Replacing the long-range repulsion in a 12-dot piece of the triangular lattice by a short-range lower bound

The dots, with one orbital each, lie on a triangular grid:

     1
   2   3   4       5
 6   7   8   9  10  11
              12

The 19 nearest-neighbour bonds are 1–2–3–4, 6–7–8–9–10–11, 1–3, 2–6, 2–7, 3–7, 3–8, 4–8, 4–9, 5–10, 5–11, 9–12 and 10–12. The Hamiltonian is H = −t Σ hᵢⱼ + U Σ nᵢ↑nᵢ↓ + Σ Vᵢⱼnᵢnⱼ, where hᵢⱼ = Σσ (c†ᵢσ cⱼσ + h.c.) hops along a bond. Here t = 1 and U = 6, so energies are in units of t. The last sum has each pair of dots once. At r spacings apart, Vᵢⱼ is 3/r rounded to 0.01.

E₀ is the lowest energy of this finite extended Hubbard model with three electrons. How much of the repulsion can a short-range model keep, while staying below it as an operator?

Bounds are rounded outwards (lower ones down, upper ones up), and the uniform repulsion W is rounded down. Errors come from the printed numbers.

Up to one-body terms the repulsion is ½Σᵢⱼ Vᵢⱼnᵢnⱼ, with Vᵢᵢ = U. Some of its rows are:
dot 1: 6.00, 3.00, 3.00, 1.73, 0.83, 1.50, 1.73, 1.50, 1.13, 0.87, 0.69, 0.83
dot 2: 3.00, 6.00, 3.00, 1.50, 0.75, 3.00, 3.00, 1.73, 1.13, 0.83, 0.65, 0.87
dot 3: 3.00, 3.00, 6.00, 3.00, 1.00, 1.73, 3.00, 3.00, 1.73, 1.13, 0.83, 1.13
dot 4: 1.73, 1.50, 3.00, 6.00, 1.50, 1.13, 1.73, 3.00, 3.00, 1.73, 1.13, 1.50
dot 5: 0.83, 0.75, 1.00, 1.50, 6.00, 0.65, 0.83, 1.13, 1.73, 3.00, 3.00, 1.50
dot 6: 1.50, 3.00, 1.73, 1.13, 0.65, 6.00, 3.00, 1.50, 1.00, 0.75, 0.60, 0.83

Put xᵢ = nᵢ − ρᵢ, with ρ = (0.18, 0.36, 0.36, 0.18, 0.25, 0.21, 0.32, 0.26, 0.15, 0.33, 0.3, 0.1) rounded from the density of H's numerical ground state, so that Σxᵢ = 0; all eigenvalues below are on such neutral vectors. If V − W is positive semidefinite on them, dropping ½x·(V − W)x can only lower the energy. This is Onsager's argument, and it leaves the repulsion W and a one-body potential. The simpler model's ground state, tried in the full H, also gives an upper bound. A uniform on-site W can be as large as V's least eigenvalue, 1.886, whose charge pattern is (0.07, 0.24, −0.50, 0.32, −0.08, −0.11, −0.03, 0.37, −0.56, 0.32, −0.12, 0.08). With W = 1.88, the dropped term's mean in H's numerical ground state is spread over V's eigenvectors as follows.

eigenvalue v | ⟨x²⟩ along it | ½(v − 1.88)⟨x²⟩
1.886 | 0.2542 | 0.001
2.050 | 0.2806 | 0.024
2.349 | 0.2983 | 0.070
2.574 | 0.2403 | 0.083
2.708 | 0.2134 | 0.088
2.955 | 0.2649 | 0.142
3.495 | 0.2145 | 0.173
4.754 | 0.1753 | 0.252
5.506 | 0.1786 | 0.324
7.052 | 0.1320 | 0.341
11.688 | 0.0430 | 0.211

A small semidefinite program then chooses, for each of three ranges, a W that is positive semidefinite on neutral vectors and makes that mean nearly least, and V − W ⪰ 0 is checked exactly after rounding. The longest-ranged W is not shown. The table has each entry where some W isn't 0.

dot or pair | V | W on-site | W up to one bond
1 | 6.00 | 2.91 | 4.09
2 | 6.00 | 2.10 | 3.97
3 | 6.00 | 1.74 | 3.72
4 | 6.00 | 2.16 | 3.42
5 | 6.00 | 2.75 | 4.63
6 | 6.00 | 2.60 | 4.37
7 | 6.00 | 1.80 | 4.10
8 | 6.00 | 2.15 | 3.75
9 | 6.00 | 1.38 | 3.25
10 | 6.00 | 2.04 | 3.83
11 | 6.00 | 2.97 | 4.81
12 | 6.00 | 2.89 | 3.12
1–2 | 3.00 | 0 | 1.18
1–3 | 3.00 | 0 | 1.12
2–3 | 3.00 | 0 | 1.00
2–6 | 3.00 | 0 | 1.23
2–7 | 3.00 | 0 | 1.15
3–4 | 3.00 | 0 | 1.02
3–7 | 3.00 | 0 | 0.94
3–8 | 3.00 | 0 | 0.96
4–8 | 3.00 | 0 | 1.08
4–9 | 3.00 | 0 | 0.75
5–10 | 3.00 | 0 | 1.33
5–11 | 3.00 | 0 | 1.87
6–7 | 3.00 | 0 | 1.41
7–8 | 3.00 | 0 | 1.13
8–9 | 3.00 | 0 | 0.96
9–10 | 3.00 | 0 | 0.81
9–12 | 3.00 | 0 | 0.81
10–11 | 3.00 | 0 | 1.46
10–12 | 3.00 | 0 | 0.80

Each interacting model's energy is certified by Cholesky factorization in every spin sector, in about 0.08 s. The best determinant found gives −4.491, which is 0.259 above the last row's upper bound. Errors are measured from that bound, as shares of this correlation energy.

W | largest eigenvalue of V − W | dropped term's mean in H's state | Σ⟨nᵢ↑nᵢ↓⟩ in the simpler model | E₀ ≥ | E₀ ≤ | lower bound's error
none (Hartree) | 11.69 | 3.867 | 0.19 | −9.157 | −3.624 | 1702%
uniform on-site | 9.81 | 1.709 | 0.11 | −6.718 | −4.235 | 760%
on-site | 9.36 | 1.300 | 0.11 | −6.284 | −4.325 | 592%
up to one bond | 4.54 | 0.333 | 0.07 | −5.116 | −4.702 | 141%
up to two bonds | 0.49 | 0.103 | 0.07 | −4.855 | −4.749 | 41%
all of V | 0.00 | 0.000 | 0.06 | −4.751 | −4.750 | –

Cutting V off in the fluctuations x, while keeping the one-body potential, isn't safe. Taking U alone or U and the bonds' Vᵢⱼ as W leaves least eigenvalues of −4.11 and −4.53 in V − W, and gives energies of about −1.837 and −4.418, both above E₀.